An electron in a layer with an electric field: hypervirial bounds

In effective atomic units, H = −½ d²/dz² + 5z acts in the 1D continuum region 0 < z < 2, with ψ = 0 on both walls. The electric force is 5, towards the left wall. Use moments of the density to locate E, the lowest level, and its force on the wall at z = R = 2, meaning −∂E/∂R at fixed potential.

Bounds, including intermediate ones, are rounded outwards (lower ones down, upper ones up), and the e at which the search starts is rounded down. Gaps come from the printed numbers.

With z = 2x and e = 8E, u = ψ obeys −u″ + Qu = eu, where Q = 80x. Let ∫u² dx = 1 and w = u′(1)². For g(0) = 0, the commutator with g∂ + ∂g gives ⟨Dg⟩ = g(1)w, where Dg = ½g‴ + 2(e − Q)g′ − Q′g. So
  g = x: w = 2e − 240⟨x⟩
  g = x²: w = 4e⟨x⟩ − 400⟨x²⟩
  g = x³: w = 6e⟨x²⟩ + 3 − 560⟨x³⟩
  g = x⁴: w = 8e⟨x³⟩ + 12⟨x⟩ − 720⟨x⁴⟩
  g = x⁵: w = 10e⟨x⁴⟩ + 30⟨x²⟩ − 880⟨x⁵⟩
  g = x⁶: w = 12e⟨x⁵⟩ + 60⟨x³⟩ − 1040⟨x⁶⟩
  g = x⁷: w = 14e⟨x⁶⟩ + 105⟨x⁴⟩ − 1200⟨x⁷⟩
If Dg > 0 inside and g(1) ≤ 0, the two sides have opposite signs, so no level has that e. Dg is linear in e, so checking two energies excludes all between. The windows below are placed knowing the levels, from local-energy bounds.

Since 5z ≥ 0, and the lowest level without it is at least 1.233, E ≥ 1.233. The search therefore starts at e = 9.

g = 2x − 11x² + 7x³ has g(1) = −2 and
  Dg = e(4 − 44x + 42x²) + 21 − 480x + 4400x² − 3920x³.
At e = 9 that is 57 − 876x + 4778x² − 3920x³, which stays above 13 on 0 < x < 1, coming closest near x = 0.10.
At e = 19 that is 97 − 1316x + 5198x² − 3920x³, which stays above 3.2 on 0 < x < 1, coming closest near x = 0.15.
This excludes 9 ≤ e ≤ 19.

g = 21x − 147x² + 272x³ − 166x⁴ has g(1) = −20 and
  Dg = e(42 − 588x + 1632x² − 1328x³) + 816 − 7032x + 58800x² − 152320x³ + 119520x⁴.
At e = 19 that is 1614 − 18204x + 89808x² − 177552x³ + 119520x⁴, which stays above 149 on 0 < x < 1, coming closest near x = 0.58.
At e = 34 that is 2244 − 27024x + 114288x² − 197472x³ + 119520x⁴, which stays above 6.1 on 0 < x < 1, coming closest near x = 0.23.
This excludes 19 ≤ e ≤ 34.

g = 4x − 3x² − 83x³ + 260x⁴ − 296x⁵ + 117x⁶ has g(1) = −1 and
  Dg = e(8 − 12x − 498x² + 2080x³ − 2960x⁴ + 1404x⁵) − 249 + 2160x − 7680x² + 53500x³ − 187200x⁴ + 260480x⁵ − 121680x⁶.
At e = 34 that is 23 + 1752x − 24612x² + 124220x³ − 287840x⁴ + 308216x⁵ − 121680x⁶, which stays above 10 on 0 < x < 1, coming closest near x = 0.23.
At e = 36 that is 39 + 1728x − 25608x² + 128380x³ − 293760x⁴ + 311024x⁵ − 121680x⁶, which stays above 2.9 on 0 < x < 1, coming closest near x = 0.25.
This excludes 34 ≤ e ≤ 36.

g = −17x² + 135x³ − 388x⁴ + 531x⁵ − 354x⁶ + 93x⁷ has g(1) = 0 and
  Dg = e(−68x + 810x² − 3104x³ + 5310x⁴ − 4248x⁵ + 1302x⁶) + 405 − 4656x + 22730x² − 96840x³ + 289125x⁴ − 467280x⁵ + 368160x⁶ − 111600x⁷.
At e = 55 that is 405 − 8396x + 67280x² − 267560x³ + 581175x⁴ − 700920x⁵ + 439770x⁶ − 111600x⁷, which stays above 1.1 on 0 < x < 1, coming closest near x = 0.49.
At e = 58 that is 405 − 8600x + 69710x² − 276872x³ + 597105x⁴ − 713664x⁵ + 443676x⁶ − 111600x⁷, which stays above 0.8 on 0 < x < 1, coming closest near x = 0.52.
This excludes 55 ≤ e ≤ 58.

Local-energy bounds show that the lowest level is the only one between e = 36 and 55, with the next Δ ≈ 37.4 higher. For each degree of g, linear programs extend chains of excluded windows inwards from those two values until the steps become small, each aimed part of the way to the known level and checked exactly. On what is left, any g with g(1) = 1 puts w between the extremes of Dg.
degree | new windows | e ≥ | e ≤ | gap/Δ | w ≥ | w ≤ | seconds
4 | 0 | 36 | 55 | 0.51 | – | – | 0.04
6 | 2 | 37 | 55 | 0.48 | 0.0 | 6.1 | 0.09
8 | 10 | 40.5 | 47.2 | 0.18 | 0.0 | 3.0 | 0.2
10 | 12 | 43.23 | 43.89 | 0.018 | 1.45 | 1.81 | 0.3
12 | 9 | 43.49 | 43.64 | 0.0040 | 1.661 | 1.712 | 0.4
14 | 11 | 43.543 | 43.556 | 3.5e-4 | 1.6884 | 1.6942 | 0.5
16 | 13 | 43.55054 | 43.55118 | 1.7e-5 | 1.69192 | 1.69223 | 0.7
The best of these give 5.443817 ≤ E ≤ 5.443898, and the force w/(2R³) = w/16 lies between 0.105745 and 0.105765.

The eigenfunction has e ≈ 43.551, ⟨x⟩ ≈ 0.3559 and ⟨x²⟩ ≈ 0.1508 (uncertified), so the first relation reads w ≈ 87.102 − 85.416 ≈ 1.69.